Heat-bath dynamics of a solid-on-solid interface between two walls

Each site of an infinite chain has a height from 0 to 3. There may be no step of size 2 and no step of size 3. A configuration's weight has a factor 2 for each site of height 0. At rate 1 each site is redrawn given all the others. Bound the generator's gap Δ in equilibrium.

All bounds are rounded outwards (lower ones down, upper ones up). The percentage width comes from the printed bounds, as does the percentage after “at least”, which is rounded down.

Minus the generator is H = Σhᵢ, with projectors hᵢ = 1 − (conditional average over site i). In each context, with a dot for that site, the odds of 0:1:2:3 are
2:1:0:0 in 0·0 0·1 1·0
2:1:1:0 in 1·1
0:1:1:0 in 1·2 2·1
0:1:1:1 in 2·2
0:0:1:1 in 2·3 3·2 3·3
Elsewhere its value is forced.
The moves connect all fillings of 3 or more sites, so only constants are invariant.

On 2 free sites (in parentheses) between fixed ones, the slowest blocks of H are
0(01,11,12)2 (and 1 more with this spectrum): [[2,−2,0], [−4,7,−3], [0,−3,3]]/6, characteristic polynomial x(3x² − 6x + 2), eigenvalues 0, (3 − √3)/3, (3 + √3)/3
1(00,01,10,11,12,21,22)1: [[8,−4,−4,0,0,0,0], [−8,14,0,−3,0,−3,0], [−8,0,14,−3,−3,0,0], [0,−6,−6,18,−3,−3,0], [0,0,−6,−3,15,0,−6], [0,−6,0,−3,0,15,−6], [0,0,0,0,−6,−6,12]]/12, characteristic polynomial x(x − 2)²(12x² − 19x + 6)(12x² − 29x + 16), eigenvalues 0, (19 − √73)/24, (29 − √73)/24, (19 + √73)/24, (29 + √73)/24, …
1(01,11,12,21,22,23)2 (and 1 more with this spectrum): [[6,−3,0,−3,0,0], [−6,15,−6,−3,0,0], [0,−6,12,0,−6,0], [−6,−3,0,17,−4,−4], [0,0,−6,−4,14,−4], [0,0,0,−4,−4,8]]/12, characteristic polynomial x(x − 2)(3x² − 6x + 2)(8x² − 16x + 7), eigenvalues 0, (3 − √3)/3, (4 − √2)/4, (4 + √2)/4, (3 + √3)/3, …
1(12,22,23)3 (and 1 more with this spectrum): [[1,−1,0], [−1,2,−1], [0,−1,1]]/2, eigenvalues 0, 1/2, 3/2

The transfer matrix on 0, 1, 2, 3 is [[2,1,0,0], [2,1,1,0], [0,1,1,1], [0,0,1,1]]. From (x − 2)(x³ − 3x² − x + 1) = 0 its top eigenvalue is 3.214, with left vector (1, 0.6072, 0.3444, 0.1556) and right (1, 1.214, 0.6889, 0.3111). Unrounded, these give P(00) = 0.30758, P(01) = 0.18675, P(10) = 0.18675, P(11) = 0.11339, P(12) = 0.06432, P(21) = 0.06432, P(22) = 0.03649, P(23) = 0.01648, P(32) = 0.01648, P(33) = 0.00744.

Upper bounds. A test function Σₓe^(ikx)uₓ gives Δ ≤ f/S, its Dirichlet form over its variance, per site. Below, [w] is 1 where the string w occurs and 0 elsewhere. For u = height at k = 0, f sums probability × rate × |change|² over one direction of each move that contributes: 0(1→0)0 0.0957 × 2/3 × 1; 0(1→0)1 0.0581 × 2/3 × 1; 1(1→0)0 0.0581 × 2/3 × 1; 1(1→0)1 0.0353 × 1/2 × 1; 1(2→0)1 0.0353 × 1/2 × 4; 1(2→1)1 0.0353 × 1/4 × 1; 1(2→1)2 0.0200 × 1/2 × 1; 2(2→1)1 0.0200 × 1/2 × 1; 2(2→1)2 0.0114 × 1/3 × 1; 2(3→1)2 0.0114 × 1/3 × 4; 2(3→2)2 0.0114 × 1/3 × 1; 2(3→2)3 0.00513 × 1/2 × 1; 3(3→2) 0.00744 × 1/2 × 1. S is the Fourier sum of the covariances at all distances, and both come from unrounded values. The best few distinct bounds from each length of string, with k the best multiple of π/2 or π/3 for each u:
u | mean | covariance at distance 0, 1, … | k | S | f | Δ ≤
height | 0.671 | 0.599, 0.331, 0.206 | 0 | 2.35 | 0.287 | 0.123
[3] | 0.0239 | 0.0234, 0.00687, 0.00406 | 0 | 0.05744 | 0.01385 | 0.242
[0] − [2] | 0.377 | 0.469, 0.202, 0.113 | 0 | 1.46 | 0.272 | 0.187
[0] − [3] | 0.470 | 0.297, 0.0937, 0.0704 | 0 | 0.8410 | 0.1904 | 0.227
[12] | 0.0643 | 0.0602, −0.00414, 0.00209 | 0 | 0.0557 | 0.0340 | 0.611
[23] | 0.0165 | 0.0162, −0.000272, 0.00132 | 0 | 0.0224 | 0.00873 | 0.390
Optimizing u on 2, 3, 4, 5 sites (6, 16, 42, 110 parameters, 0.1 s) gives Δ ≤ 0.0905, 0.0829, 0.0804, 0.0793 at k = 0.

Lower bounds. Let εₘ be the least nonzero level of m consecutive terms with the worst fixed boundary. Terms more than 1 apart commute, so their products are ≥ 0, and ‖h‖ ≤ 1. Squaring the block and adding its translates, as Knabe did, then gives Δ ≥ (mεₘ − 1)/(m − 1), which no length below makes positive. More flexibly, a semidefinite program makes Σᵢⱼhᵢhⱼ/(m − |i − j|) − γΣhᵢ/m + Y⊗1 − 1⊗Y ≥ 0 on the block, where Y acts on the excited states of m − 1 terms, within each class of strings that they connect. Over all translates Y cancels and only distant products are missing, so H² ≥ γH and Δ ≥ γ.
m | largest matrix | εₘ ≥ | that boundary | unknowns in Y | γ | seconds
2 | 7 | 0.4226 | 0…2 | 14 | fails (≈ −0.14) | 0.04
3 | 18 | 0.2208 | 1…2 | 136 | fails (≈ −0.077) | 0.08
4 | 46 | 0.1634 | 1…2 | 1038 | 0.0220 | 0.8
5 | 119 | 0.1240 | 2…2 | 7392 | 0.0506 | 79
6 | 309 | 0.1024 | 2…2 | – | not run | 0.3

What mattered at m = 4. Each version of that inequality is limited by a worst block state (uncertified), whose products at distance 0, 1, … add up to about the best γ, in units of its energy. With Y = 0 it has 14, 36, 36, 14% of its energy on successive terms (averaged over degenerate states), whereas Y forces equal shares.
version | % of its energy in the leading contexts | products by distance | γ
Y = 0 | 1·1: 36, 2·2: 29, 1·2: 10, 2·1: 10, the rest: 15 | 1.000, −1.125, 0.016, 0.001 | none
no products beyond distance 1 | 1·1: 38, 2·2: 30, 1·2: 10, 2·1: 10, the rest: 12 | 1.000, −1.060 | none
full | 1·1: 32, 2·2: 28, 1·2: 11, 2·1: 11, the rest: 18 | 1.0000, −0.9942, 0.0105, 0.0058 | 0.0220

So 0.0506 ≤ Δ ≤ 0.0793, a width of 36% of the upper bound. The level ε₆ exceeds Δ by at least 29%.